# Turning a rounded numerical certificate into a proof: 2 electrons in 3 orbitals of the ethylenechloronium ion with its C2–H7 bond stretched to 1.25 Å

The ethylenechloronium ion (C₂H₄Cl⁺, SMILES C1C[Cl+]1, with its heavy atoms numbered from the left), with its C2–H7 bond stretched from 1.09 to 1.25 Å. Bond lengths in Å: C2–Cl 1.80. We keep 2 electrons in 3 localized RHF/6-31G* orbitals, and freeze the other 30. Filled in the mean field: 1 = σ(C2–H7). Empty: 2 = σ*(C2–Cl), 3 = σ*(C2–H7).

H = Σ h_pq E_pq + ½ Σ (pq|rs) (E_pq E_rs − δ_qr E_ps), where E_pq = a†_p↑ a_q↑ + a†_p↓ a_q↓. It is defined by these rounded integrals, in millihartree, with h_pq = h_qp and (pq|rs) = (qp|rs) = (rs|pq). Any others are zero.
h11 = −1551, h22 = −814, h33 = −840, h12 = −2, h13 = −20, h23 = −29
(11|11) = 656, (11|22) = 425, (11|33) = 608, (22|22) = 533, (22|33) = 406, (33|33) = 622
(12|12) = 29, (13|13) = 159, (23|23) = 23
(11|12) = 2, (11|13) = 20, (11|23) = −1, (22|12) = 14, (22|13) = 109, (22|23) = 1, (33|13) = −24, (33|23) = −4
(12|13) = 4, (12|23) = 23, (13|23) = −2

Proved bounds are rounded outwards, and the gaps between them come from the printed numbers. Means, estimates and other approximate numbers below are rounded one at a time, so a list of them can miss its exact total in the last digit, and one that shows as zero may just be small.

Let E be the lowest energy of 2 electrons with total spin 0. A numerical solver can find a sum of squares that nearly equals H − L, but its output is inexact, so it proves nothing as it stands. The aim is to repair it while giving up as little of L as possible. We keep very few digits here, so that the cost of each step shows.

## A trial state

H is small enough to diagonalize numerically, so we use the ground state and its energy to choose a short trial state, allowing up to nine configurations and 30 determinants in all. For an upper bound, mix these configurations, where |200⟩ means a†_1↑ a†_1↓ acting on the vacuum, and so on:
φ1 = |200⟩
φ2 = |002⟩
φ3 = |020⟩
The determinant |200⟩ has the energy −2·1551 + 656 = −2446. By the Slater–Condon rules, the lower triangle of ⟨φi|H + 2446|φj⟩ is
φ1: 0
φ2: 159, 1388
φ3: 29, 23, 1351
Take ψ = 50 φ1 − 6 φ2 − φ3. Then ⟨ψ|H + 2446|ψ⟩ = −46705 and ⟨ψ|ψ⟩ = 2537, so E ≤ −2446 − 46705/2537 ≤ −2464.4.

## The solver's answer

Let e_pqrs = E_pq E_rs − δ_qr E_ps, n_p = E_pp and T_pq = E_pq + E_qp, with numbers in place of subscripts, as in e1123, let N count the electrons, and let S² be the square of their total spin. P_pp = a_p↓ a_p↑ and P_pq = a_q↓ a_p↑ + a_p↓ a_q↑ remove singlet pairs. R_pq = (√2 a_q↑ a_p↑, a_q↓ a_p↑ + a_q↑ a_p↓, √2 a_q↓ a_p↓) removes a triplet pair. S_pq = ½ a_p† σ a_q, with σ the Pauli matrices, is a spin vector. Products of vectors are summed over their components. We give the solver a small penalty, refined over three runs, that favours using fewer operators. Here we let the solver use only one-electron operators and the P and R. The solver says that H − L ≈ Σ G_XY X†Y + Z, with L = −2464.7, where
Z = (N − 2)(−1232 + 427 n1 + 81 n2 + 413 n3 + 3 T12 + 23 T13 − 4 T23) + 133 S²
vanishes on the states in question. G should be positive semidefinite, which would make the first part a sum of squares. It has these blocks, shown by their lower triangles.

Block 1:
P11: 1
P22: 21, 557
P33: 3, 84, 13
P12: 0, 10, 2, 0
P13: 1, 19, 3, 0, 1
P23: 0, 5, 1, 0, 0, 0

Block 2:
R12: 1
R13: −5, 25

Block 3:
n1: 0
E12: 0, 171
E13: 2, −6, 408
E21: 0, 3, 3, 0
n2: 0, 1, 55, 0, 8
E23: 0, 0, 1, 0, −1, 4
E31: 0, 0, 46, 0, 6, 0, 5
E32: 0, 3, −21, 0, 2, −26, −3, 158
n3: 0, 0, −4, 0, −1, 2, 0, −9, 1

Block 4:
S11: 0
S12: 1, 38
S13: 9, −14, 377
S21: 0, −1, −2, 0
S22: −1, 0, −23, 0, 1
S23: 0, −6, 1, 0, 0, 1
S31: −1, 1, −42, 0, 3, 0, 5
S32: −2, −39, −23, 1, 3, 7, 3, 44
S33: 2, 1, 69, 0, −4, 0, −8, −8, 13

## What is wrong with it

First, the identity isn't exact. To find the error ε = H − L − Z − Σ G X†Y, put everything in normal order, using
P_pr†P_qs = e_pqrs + e_psrq, halved for each P with two equal indices
R_pr†R_qs = e_pqrs − e_psrq
E_qp†E_rs = e_pqrs + δ_qr E_ps
S_qp†S_rs = ¾ δ_qr E_ps − ¼ e_pqrs − ½ e_psrq
An operator and its adjoint have the same mean in a real state, so we count them together. For example, here are a few coefficients in H, less those in Z and in each block that has them:
e1221: 29 + 133 + 1 − 171 + 8.5 = 0.5
e1313: 159 − 3 − 92 − 63 = 1
e1331: 159 + 133 − 1 + 25 − 413 + 97.5 = 0.5
e2222: 266.5 + 18.75 − 278.5 − 8 + 0.75 = −0.5
e2223: 2 + 8 − 10 − 2 + 4.5 = 2.5
Altogether,
ε = 0.7 − 0.5 E11 + 2 E12 + 0.5 E13 − E23 − E33 + 0.25 e1111 − 0.5 e1112 + e1122 + e1123 + 0.5 e1133 + 0.5 e1212 + 0.5 e1213 + 0.5 e1221 + 0.5 e1223 + e1231 + 0.5 e1232 − 1.5 e1233 + e1313 + e1322 − 0.5 e1323 + 0.5 e1331 + 3 e1332 − 0.5 e1333 − 0.5 e2222 + 2.5 e2223 + e2233 + 1.5 e2323 + 1.25 e2332

Second, an optimal G has eigenvalues at zero, and rounding pushes some of them below it. The blocks' lowest eigenvalues, rounded down and checked exactly, are −0.75, 0, −1.01 and −1.3.

## The crudest repair

The mean of each E is at most 2 in size, and that of each e at most 4. Adding up the sizes of the coefficients gives ε ≥ 0.7 − 2·5 − 4·21.5 = −95.3. A block whose lowest eigenvalue is −η is at least −η Σ X†X, and each X†X is at most its largest eigenvalue:
block 1: Σ X†X ≤ 1 + 1 + 1 + 2 + 2 + 2 = 9
block 3: Σ X†X ≤ 4 + 2 + 2 + 2 + 4 + 2 + 2 + 2 + 4 = 24
block 4: Σ X†X ≤ 0.75 + 1.5 + 1.5 + 1.5 + 0.75 + 1.5 + 1.5 + 1.5 + 0.75 = 11.25
So E ≥ −2464.7 − 95.3 − 9·0.75 − 24·1.01 − 11.25·1.3 = −2605.615.

## Using the number of pairs

That allows every term of ε to be as bad as the limits of 2 and 4 permit, all at once, although its mean in ψ is only about −0.1. A better way is to treat ε like a Hamiltonian. For a fixed number of particles it is a constant plus a sum over pairs, with its one-particle part shared among each particle's partners. So it is at least that constant, plus the number of singlet pairs times the lowest singlet eigenvalue of that two-particle matrix, and the same for triplets. Here the electrons form 1 singlet and 0 triplet pairs, and the 4 holes 3 and 3. With the eigenvalues rounded down,
by electrons, ε ≥ 0.7 − 3.76 = −3.06
by holes, ε ≥ 2.7 − 3·3.36 − 3·2.31 = −14.31

The same method applies to the sum of the terms −η Σ X†X, whose mean in ψ is about −12.7. By electrons, it is at least −13.48. By holes, it is at least −18.87 − 3·1.35 + 3·2.89 = −14.25. So E ≥ −2464.7 − 3.06 − 13.48 = −2481.24.

## Letting the pair blocks absorb the errors

An error only matters in the directions where G is nearly zero. Elsewhere G can absorb it for nothing. The blocks of P and R are themselves a two-particle matrix for electrons, and those of their adjoints are one for holes. So add ε, and the terms −η Σ X†X of all the other blocks, to one of these before taking its lowest eigenvalues.
With blocks 1 and 2, by electrons, the sum is at least 0.7 − 14.4 = −13.7.
So E ≥ −2464.7 − 13.7 = −2478.4.

## Raising only the cheap diagonal entries

Adding η to every diagonal entry of a block costs η times the mean of Σ X†X. It may be cheaper to raise only the entries that its negative directions need, and among those to prefer an X†X with a small mean in ψ.
In block 3 the means are about 3.94, 0.00, 0.03, 1.97, 0.00, 0.03, 1.97, 0.00 and 0.06. Adding 0.3 for n1, 0.6 for E21, 3.6 for n2, 1.8 for E23, 1.1 for E31 and 1.5 for n3 makes it positive.
In block 4 the means are about 0.00, 0.00, 0.02, 1.48, 0.00, 0.02, 1.48, 0.00 and 0.00. Adding 0.9 for S11, 1.2 for S12, 0.4 for S21, 2.9 for S22, 1 for S23, 0.1 for S31, 0.8 for S32 and 1.5 for S33 makes it positive.
With these in place of the terms in η, the sum by electrons is at least 0.7 − 13.64 = −12.94. So E ≥ −2464.7 − 12.94 = −2477.64.

## Writing out the squares instead

Another way to make a block positive is to write it as explicit squares. Complete the square on its largest diagonal entry, round the coefficients, and repeat until only rounding errors are left. Squares are positive however they are rounded, and what is left of the block joins ε.
block 3: 408|E13 − 0.01 E12 + 0.01 E21 + 0.13 n2 + 0.11 E31 − 0.05 E32 − 0.01 n3|² + 171|E12 + 0.02 E21 + 0.01 n2 + 0.02 E32|² + 157|E32 + 0.03 n2 − 0.17 E23 − 0.06 n3|²
block 4: 377|S13 + 0.02 S11 − 0.04 S12 − 0.01 S21 − 0.06 S22 − 0.11 S31 − 0.06 S32 + 0.18 S33|² + 42.6|S32 − 0.04 S11 − 0.94 S12 + 0.02 S21 + 0.04 S22 + 0.16 S23 + 0.01 S31 − 0.09 S33|²
With no terms in η, the sum by electrons is then at least 0.7 − 8.59 = −7.89. So E ≥ −2464.7 − 7.89 = −2472.59.

## What each repair costs

| repair | loss from L, in millihartree |
| --- | --- |
| adding up the sizes | 141 |
| counting pairs | 16.5 |
| absorbing the errors | 13.7 |
| raising only the cheap entries | 12.9 |
| writing out the squares | 7.89 |

## Result

So, rounding outwards, −2472.6 ≤ E ≤ −2464.4 is proved for this Hamiltonian. The window is 8.2 millihartree wide. Diagonalizing in floating point gives E ≈ −2464.6, which isn't part of the proof.

# The same method for 2 electrons in 3 orbitals of the ethylenechloronium ion with its C2–H7 bond stretched to 1.75 Å

The ethylenechloronium ion (C₂H₄Cl⁺, SMILES C1C[Cl+]1, with its heavy atoms numbered from the left), with its C2–H7 bond stretched from 1.09 to 1.75 Å. Bond lengths in Å: C2–Cl 1.80. We keep 2 electrons in 3 localized RHF/6-31G* orbitals, and freeze the other 30. Filled in the mean field: 1 = σ(C2–H7). Empty: 2 = σ*(C2–Cl), 3 = σ*(C2–H7).

H = Σ h_pq E_pq + ½ Σ (pq|rs) (E_pq E_rs − δ_qr E_ps), where E_pq = a†_p↑ a_q↑ + a†_p↓ a_q↓. It is defined by these rounded integrals, in millihartree, with h_pq = h_qp and (pq|rs) = (qp|rs) = (rs|pq). Any others are zero.
h11 = −1277, h22 = −739, h33 = −917, h12 = −2, h13 = −36, h23 = −17
(11|11) = 535, (11|22) = 388, (11|33) = 512, (22|22) = 533, (22|33) = 361, (33|33) = 552
(12|12) = 25, (13|13) = 162, (23|23) = 19
(11|12) = 2, (11|13) = 36, (11|23) = −3, (22|12) = 12, (22|13) = 123, (22|23) = 3, (33|12) = 2, (33|13) = −30, (33|23) = −7
(12|13) = 2, (12|23) = 21, (13|23) = 2

Let E be the lowest energy of 2 electrons with total spin 0.

## A trial state

H is small enough to diagonalize numerically, so we use the ground state and its energy to choose a short trial state, allowing up to nine configurations and 30 determinants in all. For an upper bound, mix these configurations, where |↑0↓⟩ means a†_1↑ a†_3↓ acting on the vacuum, and so on:
φ1 = |200⟩
φ2 = |002⟩
φ3 = |↑0↓⟩ − |↓0↑⟩
φ4 = |020⟩
The determinant |200⟩ has the energy −2·1277 + 535 = −2019. By the Slater–Condon rules, the lower triangle of ⟨φi|H + 2019|φj⟩ is
φ1: 0
φ2: 162, 737
φ3: 0, −132, 998
φ4: 25, 19, 42, 1074
Take ψ = 50 φ1 − 11 φ2 − φ3 − φ4. Then ⟨ψ|H + 2019|ψ⟩ = −91853 and ⟨ψ|ψ⟩ = 2624, so E ≤ −2019 − 91853/2624 ≤ −2054.0.

## The solver's answer

Here we let the solver use only one-electron operators and the P and R. The solver says that H − L ≈ Σ G_XY X†Y + Z, with L = −2054.2, where
Z = (N − 2)(−1027 + 296 n1 + 162 n2 + 318 n3 + 4 T12 + 18 T13 − 11 T23) + 37 S²
vanishes on the states in question. G should be positive semidefinite, which would make the first part a sum of squares. It has these blocks, shown by their lower triangles.

Block 1:
P11: 1
P22: 19, 260
P33: 4, 59, 14
P12: 0, 5, 1, 0
P13: 1, 14, 3, 0, 1
P23: 1, 15, 3, 0, 1, 1

Block 2:
R12: 0
R13: −1, 10
R23: 0, −2, 0

Block 3:
n1: 0
E12: 0, 89
E13: 6, −5, 239
E21: 0, 2, 2, 0
n2: 1, 1, 26, 0, 3
E23: 0, 1, 0, 0, 0, 1
E31: 1, 0, 51, 0, 6, 0, 11
E32: 0, −18, 6, 0, 2, −8, 1, 102
n3: 0, 1, −7, 0, −1, 0, −1, −5, 0

Block 4:
S11: 2
S12: 2, 104
S13: −17, −17, 184
S21: 0, −2, −1, 0
S22: 1, −3, −7, 0, 0
S23: 0, −12, 4, 0, 0, 1
S31: 3, 3, −37, 0, 2, −1, 7
S32: −2, −144, 8, 3, 4, 16, −1, 200
S33: −6, 1, 71, −1, −3, 1, −14, −7, 28

## What is wrong with it

First, the identity isn't exact.
For example, here are a few coefficients in H, less those in Z and in each block that has them:
e1113: 72 − 36 − 2 − 14 − 21 = −1
e1222: 24 − 8 − 10 − 2 − 4.5 = −0.5
e1233: 4 − 8 − 2 + 4 − 2 + 3 = −1
e1331: 162 + 37 − 1 + 10 − 250 + 41.75 = −0.25
e2333: −14 + 22 − 6 + 10 − 9 = 3
Altogether,
ε = 0.2 + 0.5 E11 + 0.5 E12 + 0.5 E13 + 0.25 E22 + 0.5 E33 + 0.25 e1111 − e1112 − e1113 − e1122 − 2 e1133 − e1212 + e1213 − 0.5 e1222 + e1223 + 1.5 e1231 − 1.5 e1232 − e1233 + 0.5 e1313 − 0.5 e1322 + 0.5 e1323 − 0.25 e1331 − 2.5 e1332 − 0.5 e1333 − 0.75 e2222 − 0.5 e2233 − 0.75 e2332 + 3 e2333 − 0.25 e3333

Second, an optimal G has eigenvalues at zero, and rounding pushes some of them below it. The blocks' lowest eigenvalues, rounded down and checked exactly, are −0.85, −0.48, −1.11 and −1.28.

## The crudest repair

Adding up the sizes of the coefficients gives ε ≥ 0.2 − 2·2.25 − 4·22.75 = −95.3. A block whose lowest eigenvalue is −η is at least −η Σ X†X, and each X†X is at most its largest eigenvalue:
block 1: Σ X†X ≤ 1 + 1 + 1 + 2 + 2 + 2 = 9
block 2: Σ X†X ≤ 6 + 6 + 6 = 18
block 3: Σ X†X ≤ 4 + 2 + 2 + 2 + 4 + 2 + 2 + 2 + 4 = 24
block 4: Σ X†X ≤ 0.75 + 1.5 + 1.5 + 1.5 + 0.75 + 1.5 + 1.5 + 1.5 + 0.75 = 11.25
So E ≥ −2054.2 − 95.3 − 9·0.85 − 18·0.48 − 24·1.11 − 11.25·1.28 = −2206.83.

## Using the number of pairs

That allows every term of ε to be as bad as the limits of 2 and 4 permit, all at once, although its mean in ψ is only about 1.5. A better way is to treat ε like a Hamiltonian. Here the electrons form 1 singlet and 0 triplet pairs, and the 4 holes 3 and 3. With the eigenvalues rounded down,
by electrons, ε ≥ 0.2 − 3.39 = −3.19
by holes, ε ≥ −10.8 − 3·1.79 + 3·0.15 = −15.72

The same method applies to the sum of the terms −η Σ X†X, whose mean in ψ is about −13.6. By electrons, it is at least −14.42. By holes, it is at least −29.61 + 3·0.44 + 3·4.34 = −15.27. So E ≥ −2054.2 − 3.19 − 14.42 = −2071.81.

## Letting the pair blocks absorb the errors

The blocks of P and R are themselves a two-particle matrix for electrons, and those of their adjoints are one for holes. So add ε, and the terms −η Σ X†X of all the other blocks, to one of these before taking its lowest eigenvalues.
With blocks 1 and 2, by electrons, the sum is at least 0.2 − 14.61 = −14.41.
So E ≥ −2054.2 − 14.41 = −2068.61.

## Raising only the cheap diagonal entries

In block 3 the means are about 3.81, 0.00, 0.09, 1.91, 0.00, 0.09, 1.91, 0.00 and 0.19. Adding 0.6 for n1, 0.6 for E21, 2.5 for n2, 1.1 for E31 and 2.7 for n3 makes it positive.
In block 4 the means are about 0.00, 0.00, 0.07, 1.43, 0.00, 0.07, 1.43, 0.00 and 0.00. Adding 1.4 for S11, 1.1 for S12, 0.4 for S21, 2.1 for S22, 1.1 for S23, 1.1 for S31 and 1.5 for S33 makes it positive.
With these in place of the terms in η, the sum by electrons is at least 0.2 − 12.22 = −12.02. So E ≥ −2054.2 − 12.02 = −2066.22.

## Writing out the squares instead

block 3: 239|E13 + 0.03 n1 − 0.02 E12 + 0.01 E21 + 0.11 n2 + 0.21 E31 + 0.03 E32 − 0.03 n3|² + 102|E32 − 0.18 E12 + 0.01 n2 − 0.08 E23 − 0.05 n3|² + 85.6|E12 + 0.02 E21 + 0.02 n2 − 0.01 E23 + 0.01 E31|²
block 4: 200|S32 − 0.01 S11 − 0.72 S12 + 0.04 S13 + 0.02 S21 + 0.02 S22 + 0.08 S23 − 0.01 S31 − 0.04 S33|² + 184|S13 − 0.09 S11 − 0.06 S12 − 0.01 S21 − 0.04 S22 + 0.02 S23 − 0.2 S31 + 0.39 S33|²
With no terms in η, the sum by electrons is then at least 0.2 − 4.87 = −4.67. So E ≥ −2054.2 − 4.67 = −2058.87.

## What each repair costs

| repair | loss from L, in millihartree |
| --- | --- |
| adding up the sizes | 153 |
| counting pairs | 17.6 |
| absorbing the errors | 14.4 |
| raising only the cheap entries | 12.0 |
| writing out the squares | 4.67 |

## Result

So, rounding outwards, −2058.9 ≤ E ≤ −2054.0 is proved for this Hamiltonian. The window is 4.9 millihartree wide. Diagonalizing in floating point gives E ≈ −2054.2, which isn't part of the proof.

# The same method for 2 electrons in 3 orbitals of the ethylenechloronium ion with its C2–H7 bond stretched to 2.50 Å

The ethylenechloronium ion (C₂H₄Cl⁺, SMILES C1C[Cl+]1, with its heavy atoms numbered from the left), with its C2–H7 bond stretched from 1.09 to 2.50 Å. Bond lengths in Å: C2–Cl 1.80. We keep 2 electrons in 3 localized RHF/6-31G* orbitals, and freeze the other 30. Filled in the mean field: 1 = σ(C2–H7). Empty: 2 = σ*(C2–Cl), 3 = σ*(C2–H7).

H = Σ h_pq E_pq + ½ Σ (pq|rs) (E_pq E_rs − δ_qr E_ps), where E_pq = a†_p↑ a_q↑ + a†_p↓ a_q↓. It is defined by these rounded integrals, in millihartree, with h_pq = h_qp and (pq|rs) = (qp|rs) = (rs|pq). Any others are zero.
h11 = −1111, h22 = −693, h33 = −899, h12 = −1, h13 = −67, h23 = −4
(11|11) = 466, (11|22) = 374, (11|33) = 425, (22|22) = 535, (22|33) = 305, (33|33) = 488
(12|12) = 29, (13|13) = 165, (23|23) = 16
(11|12) = 1, (11|13) = 67, (11|23) = −3, (22|12) = 15, (22|13) = 136, (22|23) = 5, (33|12) = 2, (33|13) = −47, (33|23) = −7
(12|13) = 2, (12|23) = 19, (13|23) = 4

Let E be the lowest energy of 2 electrons with total spin 0.

## A trial state

H is small enough to diagonalize numerically, so we use the ground state and its energy to choose a short trial state, allowing up to nine configurations and 30 determinants in all. For an upper bound, mix these configurations, where |↑0↓⟩ means a†_1↑ a†_3↓ acting on the vacuum, and so on:
φ1 = |200⟩
φ2 = |002⟩
φ3 = |↑0↓⟩ − |↓0↑⟩
φ4 = |020⟩
The determinant |200⟩ has the energy −2·1111 + 466 = −1756. By the Slater–Condon rules, the lower triangle of ⟨φi|H + 1756|φj⟩ is
φ1: 0
φ2: 165, 446
φ3: 0, −228, 672
φ4: 29, 16, 38, 905
Take ψ = 50 φ1 − 19 φ2 − 5 φ3 − φ4. Then ⟨ψ|H + 1756|ψ⟩ = −180021 and ⟨ψ|ψ⟩ = 2912, so E ≤ −1756 − 180021/2912 ≤ −1817.8.

## The solver's answer

Here we let the solver use only one-electron operators and the P and R. The solver says that H − L ≈ Σ G_XY X†Y + Z, with L = −1818, where
Z = (N − 2)(−909 + 221 n1 + 197 n2 + 255 n3 − 2 T12 + 16 T13 − 12 T23) − 29 S²
vanishes on the states in question. G should be positive semidefinite, which would make the first part a sum of squares. It has these blocks, shown by their lower triangles.

Block 1:
P11: 5
P22: 22, 96
P33: 10, 45, 21
P12: 4, 17, 8, 3
P13: 4, 15, 7, 3, 2
P23: 3, 15, 7, 3, 2, 2

Block 2:
n1: 1
E12: −1, 31
E13: 13, −5, 125
E21: 0, 1, 1, 0
n2: 1, 0, 11, 0, 1
E23: 0, 2, 0, 0, 0, 0
E31: 5, −1, 46, 0, 4, 0, 17
E32: 1, −37, 9, −1, 1, −3, 2, 63
n3: −1, 1, −13, 0, −1, 0, −5, −3, 1

Block 3:
S11: 18
S12: 0, 126
S13: −53, −9, 153
S21: 1, −4, −1, 0
S22: 2, 0, −7, 0, 0
S23: −1, −10, 5, 0, 0, 1
S31: 14, 3, −41, 0, 2, −1, 11
S32: −2, −203, 18, 6, −1, 16, −6, 327
S33: −33, 3, 95, −1, −4, 2, −26, −2, 60

## What is wrong with it

First, the identity isn't exact.
For example, here are a few coefficients in H, less those in Z and in each block that has them:
e1111: 233 − 242.75 − 2.5 − 1 + 13.5 = 0.25
e1113: 134 − 32 − 8 − 36 − 58.5 = −0.5
e1221: 29 − 29 − 3 − 31 + 33.5 = −0.5
e1322: 272 − 32 − 6 − 30 − 205.5 = −1.5
e2323: 16 − 45 + 6 + 24 = 1
Altogether,
ε = E11 + E12 + 0.5 E13 + 0.5 E23 + 0.25 E33 + 0.25 e1111 + 1.5 e1112 − 0.5 e1113 + 0.5 e1122 − 0.5 e1123 − e1212 + e1213 − 0.5 e1221 − 0.5 e1223 + 0.5 e1231 + 2 e1233 + 1.5 e1313 − 1.5 e1322 − 0.5 e1323 + 1.5 e1332 − 0.5 e1333 − 0.25 e2222 + 0.5 e2223 + 0.5 e2233 + e2323 + 2 e2333 + 0.75 e3333

Second, an optimal G has eigenvalues at zero, and rounding pushes some of them below it. The blocks' lowest eigenvalues, rounded down and checked exactly, are −0.94, −0.92 and −1.35.

## The crudest repair

Adding up the sizes of the coefficients gives ε ≥ −2·3.25 − 4·19.25 = −83.5. A block whose lowest eigenvalue is −η is at least −η Σ X†X, and each X†X is at most its largest eigenvalue:
block 1: Σ X†X ≤ 1 + 1 + 1 + 2 + 2 + 2 = 9
block 2: Σ X†X ≤ 4 + 2 + 2 + 2 + 4 + 2 + 2 + 2 + 4 = 24
block 3: Σ X†X ≤ 0.75 + 1.5 + 1.5 + 1.5 + 0.75 + 1.5 + 1.5 + 1.5 + 0.75 = 11.25
So E ≥ −1818 − 83.5 − 9·0.94 − 24·0.92 − 11.25·1.35 = −1947.2275.

## Using the number of pairs

That allows every term of ε to be as bad as the limits of 2 and 4 permit, all at once, although its mean in ψ is only about 1.5. A better way is to treat ε like a Hamiltonian. Here the electrons form 1 singlet and 0 triplet pairs, and the 4 holes 3 and 3. With the eigenvalues rounded down,
by electrons, ε ≥ −2.47
by holes, ε ≥ 9 − 3·3.86 − 3·2.48 = −10.02

The same method applies to the sum of the terms −η Σ X†X, whose mean in ψ is about −12.4. By electrons, it is at least −13.29. By holes, it is at least −19.5 − 3·1.23 + 3·2.98 = −14.25. So E ≥ −1818 − 2.47 − 13.29 = −1833.76.

## Letting the pair blocks absorb the errors

The blocks of P and R are themselves a two-particle matrix for electrons, and those of their adjoints are one for holes. So add ε, and the terms −η Σ X†X of all the other blocks, to one of these before taking its lowest eigenvalues.
With block 1, by electrons, the sum is at least −13.37.
So E ≥ −1818 − 13.37 = −1831.37.

## Raising only the cheap diagonal entries

In block 2 the means are about 3.45, 0.00, 0.28, 1.73, 0.00, 0.27, 1.75, 0.00 and 0.51. Adding 0.7 for n1, 0.3 for E21, 0.6 for n2, 0.6 for E23, 0.8 for E31 and 1.7 for n3 makes it positive.
In block 3 the means are about 0.01, 0.00, 0.19, 1.30, 0.00, 0.20, 1.29, 0.00 and 0.01. Adding 3.1 for S11, 0.9 for S12, 0.7 for S21, 1.8 for S22, 0.9 for S23, 0.4 for S31, 0.1 for S32 and 2.2 for S33 makes it positive.
With these in place of the terms in η, the sum by electrons is at least −10.6. So E ≥ −1818 − 10.6 = −1828.6.

## Writing out the squares instead

block 2: 125|E13 + 0.1 n1 − 0.04 E12 + 0.01 E21 + 0.09 n2 + 0.37 E31 + 0.07 E32 − 0.1 n3|² + 62.4|E32 − 0.59 E12 − 0.02 E21 − 0.05 E23 − 0.02 E31 − 0.03 n3|² + 9.08|E12 − 0.06 n1 + 0.03 E21 + 0.05 n2 + 0.02 E23 + 0.01 E31 − 0.07 n3|²
block 3: 327|S32 − 0.01 S11 − 0.62 S12 + 0.06 S13 + 0.02 S21 + 0.05 S23 − 0.02 S31 − 0.01 S33|² + 152|S13 − 0.35 S11 + 0.02 S12 − 0.01 S21 − 0.05 S22 + 0.03 S23 − 0.27 S31 + 0.63 S33|²
With no terms in η, the sum by electrons is then at least −4.87. So E ≥ −1818 − 4.87 = −1822.87.

## What each repair costs

| repair | loss from L, in millihartree |
| --- | --- |
| adding up the sizes | 129 |
| counting pairs | 15.8 |
| absorbing the errors | 13.4 |
| raising only the cheap entries | 10.6 |
| writing out the squares | 4.87 |

## Result

So, rounding outwards, −1822.9 ≤ E ≤ −1817.8 is proved for this Hamiltonian. The window is 5.1 millihartree wide. Diagonalizing in floating point gives E ≈ −1818.0, which isn't part of the proof.